The ground-state spin of Fe₇Mo as a sulfide-bridged trigonal prism with both ends capped

Sites 1, 5, 6, 7 are Fe²⁺ (s = 2); sites 2, 3, 4 are Fe³⁺ (s = 5/2); site 8 is Mo³⁺ (s = 3/2). H = Σ J Sᵢ·Sⱼ over 15 bonds (model values, cm⁻¹):
J = 300 on 2–3, 2–4, 3–4
J = 200 on 1–2, 1–3, 1–4, 5–8, 6–8, 7–8
J = 100 on 2–5, 3–6, 4–7, 5–6, 5–7, 6–7
Without diagonalizing, which total spin from 0 to 17 has the least energy E(S)? M is the total Sᶻ.

Bounds, including those in the coupled state's steps, are rounded outwards (lower ones down, upper ones up). Differences and the percentage come from the printed bounds.

Lieb–Mattis fails on the loop 1–2–3–1, with its 3 antiferromagnetic bonds. A best collinear state turns 3, 4, 5, 8 down and frustrates 1–2, 3–4, 5–8, 6–7, for an energy −13125 + 2×3875 = −5375 and |M| = 0.

S(A) sums the spins on the sites A, and a ⊗ b → c gives the sizes of two spins and of their sum. In a coupled state Sᵢ acts as gᵢS(A) (projection theorem), with g = 1 at first. Joining A to B adds the energy K times the product S(A)·S(B), where K = Σ J gᵢgⱼ over the bonds between them:
  Align S(6,7) to 4: g = 1/2, inner bonds 100×4 = 400.
  S(6,7) with S₈, 4 ⊗ 3/2 → 5/2: product (8.75 − 20 − 3.75)/2 = −7.5, K = 2×200×(1/2) = 200, energy −1500; g scales by (20 − 7.5)/8.75 = 10/7 and −3/7.
  S₁ with S(6,7,8), 2 ⊗ 5/2 → 9/2: product (24.75 − 6 − 8.75)/2 = 5, K = 0, energy 0; g scales by (6 + 5)/24.75 = 4/9 and 5/9.
  S₃ with S₄, 5/2 ⊗ 5/2 → 4: product (20 − 8.75 − 8.75)/2 = 1.25, K = 300, energy 375; g scales by 1/2 and 1/2.
  S(3,4) with S₅, 4 ⊗ 2 → 6: product (42 − 20 − 6)/2 = 8, K = 0, energy 0; g scales by (20 + 8)/42 = 2/3 and 1/3.
  S₂ with S(3,4,5), 5/2 ⊗ 6 → 7/2: product (15.75 − 8.75 − 42)/2 = −17.5, K = 2×300×(1/3) + 100×(1/3) = 700/3, energy −12250/3; g scales by (8.75 − 17.5)/15.75 = −5/9 and 14/9.
  S(1,6,7,8) with S(2,3,4,5), 9/2 ⊗ 7/2 → 1: product (2 − 24.75 − 15.75)/2 = −19.25, K = 200×(−5/9)×(4/9) + 2×200×(4/9)×(14/27) + 4×100×(25/63)×(14/27) + 200×(−5/21)×(14/27) = 24400/243, energy < −1932.9.
So min E ≤ 400 − 1500 + 375 − 12250/3 − 1932.9 < −6741.2, with S = 1. A matrix-product state certifies E(1) ≤ −7019.5. Any sector with a lower bound above that is out.

Split H − 750M into solvable pieces, whose minima add up to a lower bound. M′ is a piece's own M:
  100 S₂·S₅ − 250M′ is least at 5/2 ⊗ 2 → 3/2: 100×(−5.5) − 250×(3/2) = −925; likewise S₃·S₆ and S₄·S₇
  50 S(2,3,4)² is least at spin 1/2: 50×0.75 = 37.5
  50 S(5,6,8)² − 250M′ is least at spin 3/2: 50×3.75 − 250×(3/2) = −187.5; likewise S(5,7,8)² and S(6,7,8)²
  100 S(1,2,3,4)² − 500M′ is least at spin 3/2: 100×3.75 − 500×(3/2) = −375
Bonds in several pieces get their full J: 200 + 100 = 300 on 2–3; 2×100 = 200 on 5–8 (and bonds equivalent by symmetry). The pieces' fields total 500 on 1; 500 + 250 = 750 on 2, 3, 4; 3×250 = 750 on 5, 6, 7, 8. The field missing on single spins costs at most 250×2 = 500. Subtract the squares' s(s+1) terms, 6900. The sum is −3×925 + 37.5 − 3×187.5 − 375 − 500 − 6900 = −11075, so at M = S, E(S) ≥ −11075 + 750S. That reaches −7019.5 at S ≈ 5.41, and excludes S ≥ 6.

A moment bound minimizes ⟨H⟩ requiring only ⟨O†O⟩ ≥ 0 for spin polynomials O of a given degree (at degree 3, scalars and vectors on connected sites), and that S² acts as S(S+1) in the moments used. Optimality adds two facts about a sector's lowest state: ⟨[H, Sᵢ·Sⱼ×Sₖ]⟩ = 0, and ⟨[O, [H, O]]⟩ ≥ 0 for O = Σ c Sᵢ·Sⱼ. Certified bounds on E(S) (costs are for S = 1), with a dash where one wasn't run:
S | multiplets | degree 1 (9 moments, <0.1 s) ≥ | degree 2 (100, 0.1 s) ≥ | + optimality (100, 0.4 s) ≥ | + degree 3 (556, 1 s) ≥ | trial ≤
0 | 1250 | −7876.8 | −7086.4 | −7071.4 | −6988.0 | −6963.5
1 | 3574 | −8060.1 | −7184.9 | −7161.2 | −7074.9 | −7019.5
2 | 5409 | −8044.8 | −7147.5 | −7117.0 | −7026.1 | −6998.2
3 | 6547 | −7902.0 | −6972.9 | – | – | –
4 | 6920 | −7627.7 | −6669.2 | – | – | –
5 | 6600 | −7212.4 | −6226.8 | – | – | –
The spins not listed are already excluded.

Degree 1 removes none; degree 2 removes S = 3, 4 and 5; optimality removes none; degree 3 removes S = 0. E(1) is enclosed to 55.4 cm⁻¹ (0.79% of 7019.5). The bounds don't decide between S = 1 and 2. The trial energy for S = 2 is 21.3 cm⁻¹ above that for 1, and E(2) is enclosed to 27.9. The collinear 0 is ruled out.

Uncertified mean ⟨Sᶻᵢ⟩ at M = S = 1 in the last relaxation (trial state in brackets): 1.36 (1.33) on {1}, −0.31 (−0.29) on {2,3,4}, 0.41 (0.40) on {5,6,7}, −0.67 (−0.67) on {8}. Over all sites they add up to M, apart from rounding.